The order of the low levels of He₂H₃⁵⁺ (regular pentagon, R = 1.5 bohr)

Two electrons move in the continuum around fixed nuclei: He(1), H(1), He(2), H(2) and H(3) go round a regular pentagon of side R, where R = 1.5. In atomic units Ĥ = h₁ + h₂ + 1/r₁₂, with h = −∇²/2 − 2/r_He(1) − 1/r_H(1) − 2/r_He(2) − 1/r_H(2) − 1/r_H(3). Energies omit the nuclear repulsion, 1/1.5 + 4·2/1.5 + 2·1/2.427 + 2·2/2.427 + 4/2.427 ≈ 10.120. The point group is C2v, with He(1) at (0, 1.21, 0.28), H(1) at (0, 0, 1.16) and H(2) at (0, −0.75, −1.14) and the others placed by symmetry. Levels are numbered 1¹A₁, 2¹A₁, … in each sector. How much of their order can be proved?

Bounds are rounded outwards (lower ones down, upper ones up). Gaps come from the printed numbers.

The states of h below −1.18 are counted by the eigenvalues above 1 of its Birman–Schwinger kernel. Expanding that in 1925 Sturmians, with a bound on the rest, shows that eigenvalue number 28 is at most 0.975, so there are only 27: 11×a₁ + 7×b₂ + 6×b₁ + 3×a₂. Gaussian orbitals |i⟩ approximate those, and 2×b₂ + 3×a₁ + a₂ + b₁ more allow for correlation. Bounds on their residuals prove h ≥ Σ eᵢ|i⟩⟨i| − 1.18(1 − P), where P projects on all 34. These are the main ones used below, with their radius about the centre of charge, their mean inverse distance from each kind of centre (which shows where they sit) and their e:

orbital | √⟨r²⟩ | ⟨1/r_He(1)⟩ | ⟨1/r_H(1)⟩ | ⟨1/r_H(2)⟩ | e
1a₁ | 1.27 | 1.09 | 0.80 | 0.62 | −4.855
1b₂ | 1.42 | 1.28 | 0.66 | 0.57 | −4.480
2a₁ | 1.53 | 0.61 | 0.70 | 0.95 | −3.548
3a₁ | 1.56 | 0.89 | 1.08 | 0.52 | −3.132
1b₁ | 1.7 | 0.59 | 0.60 | 0.54 | −2.856
2b₂ | 1.8 | 0.61 | 0.48 | 0.91 | −2.729
4a₁ | 2.1 | 0.55 | 0.62 | 0.54 | −2.450

Without repulsion a configuration has its bare energy, the sum of its e. A state with an electron outside P is only known to lie above −4.855 − 1.18 = −6.035, a ceiling on every bound from these orbitals. Bazley's projection restores part of the repulsion: by Cauchy–Schwarz, 1/r₁₂ is at least the operator that is (Q r₁₂ Q)⁻¹ on a set Q of configurations and 0 elsewhere, so that replacement lowers every level. Here Q holds all 1156 products, and the true Ĥ in the same space gives upper bounds (30 s). Each gap is relative to the level's distance below the one-electron ion at −4.852.

level | leading configuration (uncertified) | its bare energy | lower | upper | gap
1¹A₁ | (1a₁)² 87% | −4.855 − 4.855 = −9.710 | −9.039 | −9.016 | 0.55%
1³B₂ | 1a₁ 1b₂ over 99% | −4.855 − 4.480 = −9.335 | −8.864 | −8.854 | 0.25%
1¹B₂ | 1a₁ 1b₂ 93% | −4.855 − 4.480 = −9.335 | −8.347 | −8.256 | 2.7%
2¹A₁ | (1b₂)² 76% | −4.480 − 4.480 = −8.960 | −8.163 | −8.092 | 2.2%
1³A₁ | 1a₁ 2a₁ 98% | −4.855 − 3.548 = −8.403 | −7.886 | −7.868 | 0.60%
3¹A₁ | 1a₁ 2a₁ 91% | −4.855 − 3.548 = −8.403 | −7.763 | −7.712 | 1.8%
2³B₂ | 1b₂ 2a₁ 96% | −4.480 − 3.548 = −8.028 | −7.507 | −7.488 | 0.72%
2¹B₂ | 1b₂ 2a₁ 86% | −4.480 − 3.548 = −8.028 | −7.499 | −7.476 | 0.88%
2³A₁ | 1a₁ 3a₁ 98% | −4.855 − 3.132 = −7.987 | −7.413 | −7.386 | 1.1%
4¹A₁ | 1a₁ 3a₁ 85% | −4.855 − 3.132 = −7.987 | −7.250 | −7.154 | 4.2%
1³B₁ | 1a₁ 1b₁ 98% | −4.855 − 2.856 = −7.711 | −7.197 | −7.178 | 0.82%
1¹B₁ | 1a₁ 1b₁ 95% | −4.855 − 2.856 = −7.711 | −7.128 | −7.089 | 1.7%
3³B₂ | 1b₂ 3a₁ 54% | −4.480 − 3.132 = −7.612 | −7.083 | −7.059 | 1.1%
4³B₂ | 1a₁ 2b₂ 54% | −4.855 − 2.729 = −7.584 | −7.067 | −7.039 | 1.3%
3¹B₂ | 1a₁ 2b₂ 75% | −4.855 − 2.729 = −7.584 | −6.999 | −6.937 | 3.0%
4¹B₂ | 1b₂ 3a₁ 75% | −4.480 − 3.132 = −7.612 | −6.887 | −6.782 | 5.4%
1¹A₂ | 1b₂ 1b₁ 77% | −4.480 − 2.856 = −7.336 | −6.848 | −6.832 | 0.81%
3³A₁ | 1a₁ 4a₁ 95% | −4.855 − 2.450 = −7.305 | −6.841 | −6.825 | 0.81%
1³A₂ | 1b₂ 1b₁ 88% | −4.480 − 2.856 = −7.336 | −6.837 | −6.820 | 0.86%
5¹A₁ | 1a₁ 4a₁ 89% | −4.855 − 2.450 = −7.305 | −6.781 | −6.747 | 1.8%
4³A₁ | 1b₂ 2b₂ 95% | −4.480 − 2.729 = −7.209 | −6.732 | −6.708 | 1.3%

The same calculation puts every other level at −6.664 or above, so exactly 11·1 + 10·3 = 41 states lie lower, counting each level's spin and spatial degeneracy. The proved order is 1¹A₁ < 1³B₂ < 1¹B₂ < 2¹A₁ < 1³A₁ < 3¹A₁ < {2³B₂, 2¹B₂} < 2³A₁ < {4¹A₁, 1³B₁} < 1¹B₁ < {3³B₂, 4³B₂} < 3¹B₂ < {4¹B₂, 1¹A₂, 3³A₁, 1³A₂} < 5¹A₁ < 4³A₁, with overlapping enclosures in braces. Repulsion puts 3¹B₂ below 4¹B₂, although 1a₁ 2b₂ starts 0.028 above 1b₂ 3a₁.

Separate Temple–Lehmann bounds with correlated Gaussians narrow 1¹A₁ to [−9.018467, −9.018340], 1³B₂ to [−8.8550328, −8.8549979] and 1¹B₂ to [−8.268723, −8.268511].

Where one configuration makes up at least half of both a triplet and a singlet of the same symmetry, the best of these enclosures test Hund's rule. The means are those of the pure configuration in each spin:

configuration | levels | ⟨r₁₂⟩ | ⟨1/r₁₂⟩ | singlet − triplet | lower level
1a₁ 1b₂ | 1³B₂, 1¹B₂ | 2.26, 1.13 | 0.485, 1.20 | [0.5862749, 0.5865218] | triplet
1a₁ 2a₁ | 1³A₁, 3¹A₁ | 2.07, 1.75 | 0.547, 0.735 | [0.105, 0.174] | triplet
1b₂ 2a₁ | 2³B₂, 2¹B₂ | 2.03, 1.99 | 0.559, 0.636 | [−0.011, 0.031] | undecided
1a₁ 3a₁ | 2³A₁, 4¹A₁ | 1.86, 1.73 | 0.615, 0.853 | [0.136, 0.259] | triplet
1a₁ 1b₁ | 1³B₁, 1¹B₁ | 2.08, 1.86 | 0.554, 0.680 | [0.050, 0.108] | triplet
1b₂ 3a₁ | 3³B₂, 4¹B₂ | 2.10, 1.65 | 0.571, 0.864 | [0.172, 0.301] | triplet
1a₁ 2b₂ | 4³B₂, 3¹B₂ | 2.16, 2.10 | 0.539, 0.636 | [0.040, 0.130] | triplet
1a₁ 4a₁ | 3³A₁, 5¹A₁ | 2.32, 2.23 | 0.508, 0.621 | [0.044, 0.094] | triplet
1b₂ 1b₁ | 1³A₂, 1¹A₂ | 2.08, 2.04 | 0.557, 0.613 | [−0.028, 0.005] | undecided